Ising model on the close-packed bilayer, with J₁, J₁′, W and h

The infinite close-packed bilayer consists of the integer points (x, y, z) with z = 0 or 1 and x − y ≡ z mod 3, with metric R² = x² + xy + y² + 2z². Each site has a spin σ = ±1, and H = Σ J σᵢσⱼ + Σ W σᵢσⱼσₖ − Σ h σᵢ, counting each pair once, with couplings labelled by symmetry class. W acts on every image of the equilateral triangle (0,0,0), (1,1,0), (1,0,1) (3 per site).

class | R² | example | pairs per site
1 | 3 | (0,0,0) to (1,1,0), Δz = 0 | 3
1′ | 3 | (0,0,0) to (1,0,1), Δz = ±1 | 3/2

Bound the ground-state energy per site, E₀, for (J₁, J₁′, W, h) = (2, 1, 1, 13), (4, 4, 2, 1) and (3, 3, 2, 2).

With spatial averages M = ⟨σ⟩, C = ⟨σᵢσⱼ⟩ and T = ⟨σᵢσⱼσₖ⟩, the energy per site is E = 3J₁C₁ + (3/2)J₁′C₁′ + 3WT − hM. An inequality that holds in every state of a small cluster can be averaged over all the cluster's symmetry images. That makes it a linear constraint on these moments in any configuration, periodic or not. Below, a, b, c, … are the values on a cluster's sites, in order, and brackets give the classes of their pairs. Each step adds a constraint that the last optimum violates, and minimizes E again. The steps were picked from a wider search, with the final certificate known.

For (2, 1, 1, 13), E = −13M + 6C₁ + (3/2)C₁′ + 3T. Term by term, E ≥ −47/2 at the moments (M, C₁, C₁′, T) = (1, −1, −1, −1).
On the pair a (0,0,0), b (1,1,0) [in class 1], L₁ = ⟨(1−a)(1−b)⟩ = 1 − 2M + C₁ ≥ 0. It was −2 at the last optimum; now linear programming gives E ≥ −23/2 at (1, 1, −1, −1).
On (0,0,0), (1,0,1) [in class 1′], L₂ = ⟨(1−a)(1−b)⟩ = 1 − 2M + C₁′ ≥ 0. It was −2; now E ≥ −21/2 at (0, −1, −1, −1).
On the equilateral triangle a (0,0,0), b (1,1,0), c (1,0,1) [ab in class 1; ac, bc in 1′], ⟨(a+b+c)²⟩ = 3 + 2C₁ + 4C₁′ ≥ 1, as the sum is odd, so L₃ = 1 + C₁ + 2C₁′ ≥ 0. It was −2; now E ≥ −59/6 at (1/3, −1/3, −1/3, −1).
On the regular tetrahedron a (2,−1,0), b (0,0,0), c (1,1,0), d (1,0,1) [ab, ac, bc in 1; ad, bd, cd in 1′], ⟨(a+b+c+d−1)²⟩ = 5 − 8M + 6C₁ + 6C₁′ ≥ 1, so L₄ = 2 − 4M + 3C₁ + 3C₁′ ≥ 0. It was −4/3; now E ≥ −19/2 at (1/2, 0, 0, −1).
On (0,0,0), (1,1,0), (1,0,1) [ab in 1; ac, bc in 1′; abc in T], L₅ = ⟨(1−a)(1−b)(1+c)⟩ = 1 − M + C₁ − 2C₁′ + T ≥ 0. It was −1/2; now E ≥ −281/34 at (7/17, 1/17, −3/17, −1).
On (0,0,0), (1,1,0), (1,0,1) [ab in class 1; abc in T], ⟨(1−a)(1+b)(1−c) + (1+a)(1−b)(1−c)⟩ = 2 − 2M − 2C₁ + 2T, so L₆ = 1 − M − C₁ + T ≥ 0. It was −8/17; now E ≥ −8 at (1/2, 0, 0, −1/2).
The certificate is E + 8 = (9/4)L₁ + (11/8)L₄ + (21/16)L₅ + (27/16)L₆, in which no term is negative. From above, a search of periodic cells suggests σ = −1 only at (0,0,0), (0,2,1), with periods (2,2,0), (−2,4,0) (8-site cell). Per cell 12 of 24 and 6 of 12 pairs are antiparallel, which matches the optimum, so E₀ = −8.
Relative to the ordering energy (a uniformly random configuration’s energy minus this one’s), 8, the gap went 194%, 44%, 31%, 23%, 19%, 3.3%, 0, and dropping one constraint reopens it to 23% (L₄), 15% (L₅) or 3.3% (L₆). Dropping just L₁ costs nothing. For general couplings the multipliers are (3h − 6J₁ − 3J₁′ − 15W)/4 on L₁, (6J₁ + 3J₁′ + 9W − h)/8 on L₄, (18J₁ − 3J₁′ + 27W − 3h)/16 on L₅ and (3J₁′ + 21W + 3h − 18J₁)/16 on L₆. Varying h alone, the proof holds for 10 ≤ h ≤ 20.

For (4, 4, 2, 1), E = −M + 12C₁ + 6C₁′ + 6T. With L₁ to L₆, E ≥ −17 at (−1, −1, 0, −1).
On (0,0,0), (1,1,0), (−1,2,0) [all pairs in class 1], (a+b+c)² ≥ 1 gives L₇ = 1 + 3C₁ ≥ 0. It was −2; now E ≥ −12 at (0, −1/3, −1/3, −1).
On the sites of L₅, L₈ = ⟨(1+a)(1+b)(1+c)⟩ = 1 + 3M + C₁ + 2C₁′ + T ≥ 0. It was −1; now E ≥ −69/7 at (1/7, −1/3, −1/7, −17/21).
On the regular tetrahedron a (2,−1,0), b (0,0,0), c (1,1,0), d (1,0,1) [ab, ac, bc in class 1; abd, acd, bcd in T], ⟨(1−a)(1−b)(1−c)(1+d) + (1+a)(1+b)(1+c)(1+d)⟩ = 2 + 2M + 6C₁ + 6T, so L₉ = 1 + M + 3C₁ + 3T ≥ 0. It was −16/7; now E ≥ −6 at (0, −1/3, −1/3, 0).
The certificate is E + 6 = (11/8)L₄ + (5/8)L₇ + (15/16)L₈ + (27/16)L₉. Take σ = −1 only where x + y ≡ 0 mod 2 (4-site cell). Per cell 8 of 12 and 4 of 6 pairs are antiparallel, which matches the optimum, so E₀ = −6.
Relative to the ordering energy, 6, the gap went 183%, 100%, 64%, 0, and dropping one constraint reopens it to 17% (L₄), 21% (L₇) or 64% (L₉). Dropping just L₈ costs nothing. The simpler choice of σ = −1 only where z ≡ 0 mod 2 (2-site cell) has moments (0, 1, −1, 0), so the certificate's nonzero terms are L₄ = 2, L₇ = 4 and L₉ = 4, and it lies (11/8)·2 + (5/8)·4 + (27/16)·4 = 12 above the lower bound.

For (3, 3, 2, 2), E = −2M + 9C₁ + (9/2)C₁′ + 6T. With L₁ to L₉, E ≥ −49/10 at (1/5, 1/5, −3/5, −3/5).
On a (2,−1,0), b (0,0,0), c (3,0,0), d (1,1,0), e (−1,2,0), f (2,2,0), g (0,3,0), k (3,−1,1), l (1,0,1), m (−1,1,1), o (2,1,1), p (0,2,1), r (1,3,1), add these lines, whose means follow the arrows:
  6(d + l + o + p) + 3(k + m + r) + 2(a + b + c + e + f + g) → 45M
  4(ab + cf + eg + lo + lp + op) + 3(ad + bd + cd + de + df + dg) + ac + be + fg → 45C₁
  6(dl + do + dp) + 5(ak + al + bl + bm + ck + co + em + ep + fo + fr + gp + gr) → 78C₁′
  2(ap + bo + cp + eo + fl + gl) − 2(am + bk + cr + er + fk + gm) → 0, in a further class 3′, with R² = 9
  4(ag + bf + ce) − 4(km + kr + mr) → 0, in a further class 4, with R² = 12
  4(abl + cfo + dlo + dlp + dop + egp) + 3(ack + adl + bdl + bem + cdo + dep + dfo + dgp + fgr) + 2(akl + blm + cko + emp + for + gpr) → 63T
Over 2¹³ states the least sum is −57, so L₁₀ = 19 + 15M + 15C₁ + 26C₁′ + 21T ≥ 0. It was −16/5; now E ≥ −19/4 at (1/4, 1/6, −1/2, −7/12).
The certificate is E + 19/4 = (35/32)L₄ + (107/64)L₉ + (3/64)L₁₀. Take σ = −1 only where 2x − 5y ≡ 0, 3, 11, 14, 15, 23 mod 24 (16-site cell). Per cell 20 of 48 and 18 of 24 pairs are antiparallel, which matches the optimum, so E₀ = −19/4.
Relative to the ordering energy, 19/4, the gap went 3.2%, 0, and dropping one constraint reopens it to 23% (L₄), 65% (L₉) or 3.2% (L₁₀). The simpler choice of σ = −1 only where 4x − y ≡ 0, 1, 7, 9, 16 mod 18 (12-site cell) has moments (1/6, 0, −4/9, −7/18), so the certificate's nonzero term is L₁₀ = 16/9, and it lies (3/64)·(16/9) = 1/12 above the lower bound.

The searches whose results were kept took 2 s.